The monomer–dimer gas on a two-dimensional net with coordination 6 and 7

The infinite net has sites A, B and C in each cell (r₁,r₂). The bonds are A–A(0,1), A–B, A–B(−1,0), A–C, A–C(0,−1), A–C(−1,−1), B–B(0,1), B–C, B–C(1,0), B–C(0,−1) and their translates, where a bare letter means cell 0. Dimers cover bonds, no two sharing a site, with activity z = 1. Bound the pressure p = lim (ln Z)/N per site.

Bounds are rounded outwards (lower ones down, upper ones up). Gaps and percentages come from the printed numbers.

By Heilmann–Lieb the matching polynomial's roots are real, with squares x ≤ 4(7 − 1) = 24. So p is the mean of g(x) = ½ ln(1 + x), whose derivatives alternate in sign. By Godsil, ⟨xᵏ⟩ counts closed walks of length 2k on the tree of self-avoiding paths.

From A or B, the paths of 1, 2, … steps number 7, 39, 210, 1090, 5582, and the closed walks of 2, 4, … steps 7, 7² + 4×6 + 3×5 = 88, 7³ + 2×7×39 + 4×6² + 3×5² + 210 = 1318, then 21494 and 368534.
From C, the paths of 1, 2, … steps number 6, 36, 192, 1012, 5188, and the closed walks of 2, 4, … steps 6, 6² + 6×6 = 72, 6³ + 2×6×36 + 6×6² + 192 = 1056, then 17020 and 289652.
With six rings of 3 bonds per cell, the mean first departs from that on the tree of all non-reversing paths at k = 3: 3728/3 − 6×6/3 = 3692/3.

For k = 0, 1, …, the moments mₖ = ⟨xᵏ⟩ begin 1, 20/3, 248/3, 3692/3, 60008/3, 342240, 18166076/3, 109693880. The means of (24 − x)xᵏ begin 52/3, 232/3, 2260/3, 28600/3, 137824, 6475204/3.

A Gauss, Radau or Lobatto rule replaces the spectrum by a few weighted nodes with the same moments up to order K, fixing none, one or both ends of x's range as nodes. The others are the roots of a polynomial that is orthogonal under the weight which vanishes at those ends. The rule integrates a Hermite interpolant of g, whose remainder has one sign, so rules with a node at 0 give lower bounds and the others upper bounds.
K = 1: Lobatto gives (13/18) g(0) + (5/18) g(24), so p ≥ 0.447.
   Gauss gives g(20/3), so p ≤ 1.019.
K = 2: Radau gives (43/93) g(0) + (50/93) g(62/5), so p ≥ 0.697.
   Radau gives (338/381) g(58/13) + (43/381) g(24) ≈ 0.753 + 0.182, so p ≤ 0.935.
K = 3: Lobatto gives 0.3914 g(0) + 0.5568 g(565/58) + (257/4962) g(24) ≈ 0 + 0.661 + 0.083, so p ≥ 0.744.
   Gauss, from the roots of 86x² − 1529x + 3084, gives 0.6692 g(2.320) + 0.3308 g(15.46) ≈ 0.4015 + 0.4633, so p ≤ 0.865.
K = 4: Radau, from the roots of 257x² − 5928x + 26065, gives 0.29888 g(0) + 0.47683 g(5.9124) + 0.22429 g(17.154) ≈ 0 + 0.461 + 0.325, so p ≥ 0.786.
   Radau, from the roots of 1327x² − 20060x + 31825, gives 0.6004 g(1.801) + 0.3748 g(13.32) + 0.02475 g(24) ≈ 0.309 + 0.499 + 0.040, so p ≤ 0.848.
K = 5: Lobatto, from the roots of 5025x² − 102926x + 383180, gives 0.2683 g(0) + 0.4524 g(4.891) + 0.2674 g(15.59) + 0.01187 g(24) ≈ 0 + 0.4011 + 0.3755 + 0.0191, so p ≥ 0.795.
   Gauss, from the roots of 70113x³ − 1982954x² + 13612988x − 13114788, gives 0.4864 g(1.147) + 0.3505 g(8.979) + 0.1631 g(18.16) ≈ 0.186 + 0.403 + 0.241, so p ≤ 0.830.

Gaps are relative to the last row's midpoint, p ≈ 0.815, and K = 9 is skipped.
K | p ≥ | p ≤ | gap/p
6 | 0.806 | 0.826 | 2.5%
7 | 0.809 | 0.820 | 1.3%
8 | 0.8122 | 0.8185 | 0.77%
10 | 0.8140 | 0.8163 | 0.28%
These rules and 10 exact moments took 1 s. The Mayer series begins 10/3 − 62/3 + 1846/9 − 7501/3 ≈ −2313, with growing terms. At K = 8, knowing only x ≤ 48 gives p ≤ 0.8192, and having no ceiling p ≤ 0.8199, which multiply the gap by 1.1 and 1.2.

The covered share of the sites is ρ = ⟨zx/(1 + zx)⟩. Its derivatives in x alternate too, and the rules without the top node are Padé approximants. These are the first few.
ρ ≤ 20z/(3 + 20z) ≤ 0.8696
ρ ≥ 100z/(15 + 186z) ≥ 0.4975
ρ ≤ (1720z + 9252z²)/(258 + 4587z + 9252z²) ≤ 0.7784
ρ ≥ (5140z + 54824z²)/(771 + 17784z + 78195z²) ≥ 0.6197
ρ ≤ (1402260z + 22271056z² + 39344364z³)/(210339 + 5948862z + 40838964z² + 39344364z³) ≤ 0.7299
K = 10 gives 0.685 ≤ ρ ≤ 0.696. The Bethe approximation, which ignores rings, gives p ≈ 0.8175, and that lies 0.15% of p above the upper bound.